Energy bounds for the spin-½ XXZ chain with correlated random bonds

An infinite chain has spins Sₙ of length ½ (ħ = 1). A bond of type A adds −2 (SˣₙSˣₙ₊₁ + SʸₙSʸₙ₊₁) − 4 SᶻₙSᶻₙ₊₁ to H, and one of type B adds SˣₙSˣₙ₊₁ + SʸₙSʸₙ₊₁ + 2 SᶻₙSᶻₙ₊₁. The letters form a Markov chain: A follows A with probability 2/3, and follows B with probability 1. Bound the ground-state energy per site, e.

Bounds are rounded outwards (lower ones down, upper ones up). Gaps come from the printed bounds.

A and B have frequencies 3/4 and 1/4. Share each term equally among the windows of three spins that hold it. H is the sum of the windows' operators, so e is at least the mean of their lowest levels.

bonds | frequency | operator | lowest level
AA | 1/2 | −(Sˣ₁Sˣ₂ + Sʸ₁Sʸ₂) − 2 Sᶻ₁Sᶻ₂ − (Sˣ₂Sˣ₃ + Sʸ₂Sʸ₃) − 2 Sᶻ₂Sᶻ₃ | −1
AB | 1/4 | −(Sˣ₁Sˣ₂ + Sʸ₁Sʸ₂) − 2 Sᶻ₁Sᶻ₂ + 0.5 (Sˣ₂Sˣ₃ + Sʸ₂Sʸ₃) + Sᶻ₂Sᶻ₃ | (1 − √57)/8 ≈ −0.8187
BA | 1/4 | 0.5 (Sˣ₁Sˣ₂ + Sʸ₁Sʸ₂) + Sᶻ₁Sᶻ₂ − (Sˣ₂Sˣ₃ + Sʸ₂Sʸ₃) − 2 Sᶻ₂Sᶻ₃ | (1 − √57)/8 ≈ −0.8187

So e ≥ −0.9094.

On four spins equal shares give −0.9083. Shares may depend on the word, if they still add up along the chain. These optimized and rounded ones do better:

bonds | frequency | operator | lowest level
AAA | 1/3 | −0.5 (Sˣ₁Sˣ₂ + Sʸ₁Sʸ₂) − 0.25 Sᶻ₁Sᶻ₂ − (Sˣ₂Sˣ₃ + Sʸ₂Sʸ₃) − 3.5 Sᶻ₂Sᶻ₃ − 0.5 (Sˣ₃Sˣ₄ + Sʸ₃Sʸ₄) − 0.25 Sᶻ₃Sᶻ₄ | −1
AAB | 1/6 | −0.5 (Sˣ₁Sˣ₂ + Sʸ₁Sʸ₂) − 0.25 Sᶻ₁Sᶻ₂ − 1.5 (Sˣ₂Sˣ₃ + Sʸ₂Sʸ₃) − 3.75 Sᶻ₂Sᶻ₃ + 0.5 (Sˣ₃Sˣ₄ + Sʸ₃Sʸ₄) + Sᶻ₃Sᶻ₄ | −1.2872
ABA | 1/4 | 0 | 0
BAA | 1/6 | 0.5 (Sˣ₁Sˣ₂ + Sʸ₁Sʸ₂) + Sᶻ₁Sᶻ₂ − 1.5 (Sˣ₂Sˣ₃ + Sʸ₂Sʸ₃) − 3.75 Sᶻ₂Sᶻ₃ − 0.5 (Sˣ₃Sˣ₄ + Sʸ₃Sʸ₄) − 0.25 Sᶻ₃Sᶻ₄ | −1.2872
BAB | 1/12 | 0.5 (Sˣ₁Sˣ₂ + Sʸ₁Sʸ₂) + Sᶻ₁Sᶻ₂ − 2 (Sˣ₂Sˣ₃ + Sʸ₂Sʸ₃) − 4 Sᶻ₂Sᶻ₃ + 0.5 (Sˣ₃Sˣ₄ + Sʸ₃Sʸ₄) + Sᶻ₃Sᶻ₄ | (1 − √57)/4 ≈ −1.6375

So e ≥ −0.8989.

From above, cut the chain into blocks in symmetrized ground states, so that cut bonds average to zero. For example, open blocks have ground energies −1.000 for A, −1.000 for B, −3.000 for AAA, −2.630 for AAB, −2.576 for ABA and −2.449 for BAB. Cuts chosen from left to right, each after seeing the bonds of the longest allowed block and the next bond, give e ≤ −0.49999 for blocks of up to 2 spins, −0.686 for 4, −0.762 for 6, −0.799 for 8 and −0.820 for 10.

In the optimized lower bounds below, each window may pass to the next any operator on their common spins, which can beat the shares printed above. A gap is the distance to −0.820, as a fraction of |e| ≈ 0.820.

spins | words | equal shares | gap | optimized | gap | time
3 | 3 | −0.9094 | 11% | −0.9094 | 11% | 0.09 s
4 | 5 | −0.9083 | 11% | −0.8987 | 9.6% | 0.3 s
5 | 8 | −0.901 | 9.9% | −0.894 | 9.0% | 0.6 s
6 | 13 | −0.900 | 9.8% | −0.893 | 8.9% | 3 s

Hence −0.893 ≤ e ≤ −0.820. The lower bound comes from the optimized windows of six spins in this table, by a separate certificate that is not printed. As an uncertified estimate, a matrix-product state on a typical sample of 1500 bonds has −0.892 per site.